Cluster expansion of a lattice gas on the stretched diamond lattice: how to share the energy among clusters

The infinite stretched diamond lattice has sites (0,0,0), (1,1,1), repeated with periods (2,2,0), (2,−2,0) and (2,0,2), with metric R² = x² + y² + 3z². Each site has an occupation n = 0 or 1, and H = Σ V nᵢnⱼ + Σ W nᵢnⱼnₖ − Σ μ nᵢ, counting each pair once, with couplings labelled by symmetry class. W acts on every image of the triangle (0,0,0), (2,2,0), (1,1,1) (2 per site).

class | R² | example | pairs per site
1 | 5 | (0,0,0) to (1,1,1) | 2
2 | 8 | (0,0,0) to (2,2,0) | 2

Bound the ground-state energy per site, E₀, for (V₁, V₂, W, μ) = (6, −2, −1, 2), (8, 2, −1, 31) and (5, 5, −2, 18).

With spatial averages θ = ⟨n⟩, P = ⟨nᵢnⱼ⟩ and T = ⟨nᵢnⱼnₖ⟩, the energy per site is E = 2V₁P₁ + 2V₂P₂ + 2WT − μθ. If a cluster's energy ε averages to E over its symmetry images, then E₀ ≥ min ε. Equal shares divide each coefficient by the number of such terms in the cluster. Optimized shares, from a linear program, move weight between terms that are congruent under the lattice's symmetries. Consistent marginals also allow differences of congruent products that are not in H, which average to zero too. Every bound is checked exactly on all states. The clusters need not be nested, and a site's letter also stands for its value.

sites | cluster | terms in θ, P₁, P₂, T | states up to symmetry
5 | a (0,0,0), b (2,2,0), c (1,1,1), d (2,0,2), e (0,2,2) | 5, 4, 2, 2 | 12
6 | a (2,−2,0), b (0,0,0), c (4,0,0), d (2,2,0), e (3,−1,1), f (1,1,1) | 6, 4, 5, 2 | 24
8 | a (1,−1,−1), b (3,1,−1), c (2,−2,0), d (0,0,0), e (4,0,0), f (2,2,0), g (3,−1,1), k (1,1,1) | 8, 8, 6, 4 | 51
10 | a (2,0,−2), b (1,−1,−1), c (3,1,−1), d (2,−2,0), e (0,0,0), f (4,0,0), g (2,2,0), k (3,−1,1), l (1,1,1), m (2,0,2) | 10, 12, 6, 6 | 186
13 | a (−2,−2,0), b (0,0,0), c (2,2,0), d (4,4,0), e (−1,−1,1), f (3,−1,1), g (1,1,1), k (−1,3,1), l (3,3,1), m (4,−2,2), o (2,0,2), p (0,2,2), r (−2,4,2) | 13, 12, 10, 10 | 1332

The 5-site cluster can be checked by hand. The table below lists its states up to symmetry, with their sums of the terms in θ, P₁, P₂, T, and their energies.
For (6, −2, −1, 2), equal shares for (θ, P₁, P₂, T) are (−2/5, 3, −2, −1), which gives ε₁ ≥ −28/5. Adding (13/20)(a + b + d + e) − (13/5)c, which averages to 0, gives ε₁′ ≥ −3.
For (8, 2, −1, 31), equal shares are (−31/5, 4, 2, −1), which gives ε₂ ≥ −104/5. Adding (17/10)(a + b + d + e) − (34/5)c, which averages to 0, gives ε₂′ ≥ −14.
For (5, 5, −2, 18), equal shares are (−18/5, 5/2, 5, −2), which gives ε₃ ≥ −36/5. Adding (7/20)(a + b + d + e) − (7/5)c, which averages to 0, gives ε₃′ ≥ −13/2.

abcde | sums of its terms | 5ε₁ | 4ε₁′ | 5ε₂ | 2ε₂′ | 10ε₃ | 4ε₃′
00000 | 0, 0, 0, 0 | 0 | 0 | 0 | 0 | 0 | 0
00001 | 1, 0, 0, 0 | −2 | 1 | −31 | −9 | −36 | −13
00011 | 2, 0, 1, 0 | −14 | −6 | −52 | −14 | −22 | −6
00100 | 1, 0, 0, 0 | −2 | −12 | −31 | −26 | −36 | −20
00101 | 2, 1, 0, 0 | 11 | 1 | −42 | −27 | −47 | −23
00111 | 3, 2, 1, 1 | 9 | 2 | −48 | −26 | −28 | −14
01001 | 2, 0, 0, 0 | −4 | 2 | −62 | −18 | −72 | −26
01011 | 3, 0, 1, 0 | −16 | −5 | −83 | −23 | −58 | −19
01101 | 3, 2, 0, 0 | 24 | 14 | −53 | −28 | −58 | −26
01111 | 4, 3, 1, 1 | 22 | 15 | −59 | −27 | −39 | −17
11011 | 4, 0, 2, 0 | −28 | −12 | −104 | −28 | −44 | −12
11111 | 5, 4, 2, 2 | 20 | 16 | −65 | −26 | −20 | −8

For (6, −2, −1, 2), take particles only where x ≡ 0 mod 2 (2-site cell, space group I-4m2). Its moments (θ, P₁, P₂, T) are (1/2, 0, 1/2, 0), so E₀ ≤ −3. The table gives a lowest state of each cluster under equal shares, and its lower bounds. Gaps, in brackets, are relative to the ordering energy (a uniformly random configuration’s energy minus this one’s), 3/4 + 3 = 15/4. Consistent marginals gain nothing over optimized shares on these clusters.

sites | lowest state | equal | optimized
5 | 11011 | −28/5 (69%) | −3
6 | 111100 | −68/15 (41%) | −3
8 | 00111100 | −11/3 (18%) | −3
10 | 1001111001 | −58/15 (23%) | −3
13 | 1111000001111 | −236/65 (17%) | −3

So E₀ = −3. On 5 sites equal shares pick 11011, which, averaged over the cluster's symmetries, gives ⟨c⟩ = 0 but ⟨a⟩ = 1, although these are congruent.

For (8, 2, −1, 31), take vacancies only where y ≡ 0 mod 3 (6-site cell, space group Fddd). Its moments are (2/3, 1/3, 1/3, 0), so E₀ ≤ −14. Gaps, in brackets, are relative to the ordering energy, −43/4 + 14 = 13/4. Consistent marginals gain nothing over optimized shares on these clusters.

sites | lowest state | equal | optimized
5 | 11011 | −104/5 (209%) | −14
6 | 111100 | −262/15 (107%) | −14
8 | 11000011 | −85/6 (5.1%) | −14
10 | 1001111001 | −239/15 (59%) | −14
13 | 1111000001111 | −1084/65 (82%) | −14

So E₀ = −14.

For (5, 5, −2, 18), take particles only where y ≡ 0, 1 mod 4 (4-site cell, space group P2/c). Its moments are (1/2, 1/4, 0, 0), so E₀ ≤ −13/2. Gaps, in brackets, are relative to the ordering energy, −9/2 + 13/2 = 2. Consistent marginals gain nothing over optimized shares on these clusters.

sites | lowest state | equal | optimized
5 | 01001 | −36/5 (35%) | −13/2
6 | 010110 | −7 (25%) | −13/2
8 | 01010010 | −27/4 (13%) | −13/2
10 | 1010110011 | −112/15 (48%) | −13/2
13 | 0101110110101 | −302/39 (62%) | −13/2

So E₀ = −13/2.

The linear programs for the two largest clusters took 0.08 s on 10 sites and 0.5 s on 13 sites.